The second heavy-hole miniband of a GaAs/AlGaAs superlattice with six layers in 12.2 nm

At zero in-plane momentum, a heavy hole's envelope u(z) has H = −(d/dz) p (d/dz) + V, with p = (38.1/m) meV nm² for a relative mass m. These model layers repeat without end:

layer | material | d (nm) | V (meV) | m
1 | Al0.4Ga0.6As | 1.2 | 200 | 0.39
2 | GaAs | 3.5 | 0 | 0.35
3 | Al0.3Ga0.7As | 0.5 | 150 | 0.38
4 | Al0.1Ga0.9As | 2.5 | 50 | 0.36
5 | Al0.3Ga0.7As | 1.5 | 150 | 0.38
6 | Al0.1Ga0.9As | 3 | 50 | 0.36

Enclose miniband 2 for all Bloch vectors, in meV.

All bounds are rounded outwards (lower ones down, upper ones up). Widths, gaps and percentages come from the printed bounds.

A free (Neumann) cut lets u jump, so it can only lower the levels. A hard (Dirichlet) one forces u = 0, and can only raise them. Neither leaves any dependence on the Bloch vector. Cutting all six interfaces leaves boxes with levels V + p(jπ/d)², from j = 0 if free and j = 1 if hard. Here p ≈ 97.69, 108.857, 100.26, 105.83, 100.26, 105.83 and pπ²/d² ≈ 669.6, 87.70, 3958, 167.1, 439.8, 116.1. Rounded outwards, the free levels start 0, 50, 50 and the hard ones 88, 167, 218.

Cutting through the middles of layers 1, 3 and 5 leaves three wells.

between layers | lowest free levels ≥ | lowest hard levels ≤
1 and 3 | 22.9, 115.5 | 58.0, 231.8
3 and 5 | 72.9, 185.7 | 138.7
5 and 1 | 78.7 | 108.6, 283.0

Sorted, these put miniband 2 in [72.9, 108.6] and miniband 3 above 78.7, which doesn't separate them.

Each level is certified by a count. A layer's solution with end values u and w gives ⟨H − E⟩ = a(u² + w²) − 2buw, where q = √(|E − V|/p), a = pq cot qd and b = pq/sin qd (hyperbolic if E < V). Adding these forms gives an exact Schur complement, a cyclic matrix in which neighbouring interfaces couple by −b (the last by +b if u is antiperiodic). So the levels below E number Σ ⌊qd/π⌋, over layers with E > V, plus that matrix's negative pivots (Wittrick–Williams).

By Floquet theory the bottom of miniband 2 is the second antiperiodic level. At E = 82.5, with p and q unrounded in the later columns:

layer | E − V | q | qd | a | b
1 | −117.5 | 1.0967 | 1.316 | 123.75 | 61.92
2 | 82.5 | 0.8706 | 3.047 | −998.41 | 1002.90
3 | −67.5 | 0.8205 | 0.410 | 211.65 | 195.01
4 | 32.5 | 0.5542 | 1.385 | 11.00 | 59.67
5 | −67.5 | 0.8205 | 1.231 | 97.61 | 52.54
6 | 32.5 | 0.5542 | 1.662 | −5.39 | 58.90

From the interface before layer 1, the diagonal is 118.36, −874.66, −786.76, 222.65, 108.61, 92.22 and the corner entry 58.90. These rounded entries have pivots 118, −907, 322, 105, 74.6, 0.83, of the same signs as the exact ones, so the count is 0 + 1 = 1 and the bottom is above 82.5.

The top of miniband 2 is the second periodic level. At E = 89:

layer | E − V | q | qd | a | b
1 | −111 | 1.0659 | 1.279 | 121.62 | 62.82
2 | 89 | 0.9042 | 3.165 | 4256.15 | −4257.29
3 | −61 | 0.7800 | 0.390 | 210.59 | 195.53
4 | 39 | 0.6070 | 1.518 | 3.42 | 64.34
5 | −61 | 0.7800 | 1.170 | 94.88 | 53.72
6 | 39 | 0.6070 | 1.821 | −16.43 | 66.31

From the interface before layer 1, the diagonal is 105.19, 4377.77, 4466.74, 214.01, 98.30, 78.45 and the corner entry −66.31. These rounded entries have pivots 105, 4340, 291, 82.6, 48.2, −0.28, of the same signs as the exact ones, so the count is 1 + 1 = 2 and the top is below 89.

Bisecting on the same count gives the levels for each choice of cut:

cut at | bottom ≥ | top ≤ | excess over the last row's width | time
every interface | 50 | 167 | 1737% | –
every barrier | 72.9 | 108.6 | 460% | 0.3 s
middle of layer 1 only | 81.41 | 89.88 | 33% | 81 ms on average
middle of layer 2 only | 40.1 | 93.7 | 741% | –
middle of layer 3 only | 76.0 | 89.1 | 106% | –
middle of layer 4 only | 81.80 | 90.39 | 35% | –
middle of layer 5 only | 82.0 | 95.2 | 107% | –
middle of layer 6 only | 81.2 | 94.7 | 112% | –
no cut | 82.59 | 88.96 | – | 59 ms

The free cut in layer 3 loses about 6.6 at the bottom. Adding γu² just after it and subtracting γu² just before it changes nothing in the uncut crystal, but makes the bound 81.20 at γ = 28, 82.59 at γ = 56 and 76.88 at γ = 110 meV nm. These γ are chosen from the uncut crystal's edge state, as about half, once and twice its p(du/dz)/u ≈ 55.7 there.

With no cut, the bottom is also at most 82.60 and the top at least 88.95, so the width lies in [6.35, 6.37]. Miniband 1 ends in [35.87, 35.88], so the gap below lies in [46.71, 46.73]. Miniband 3 starts in [96.30, 96.31], so the gap above lies in [7.34, 7.36].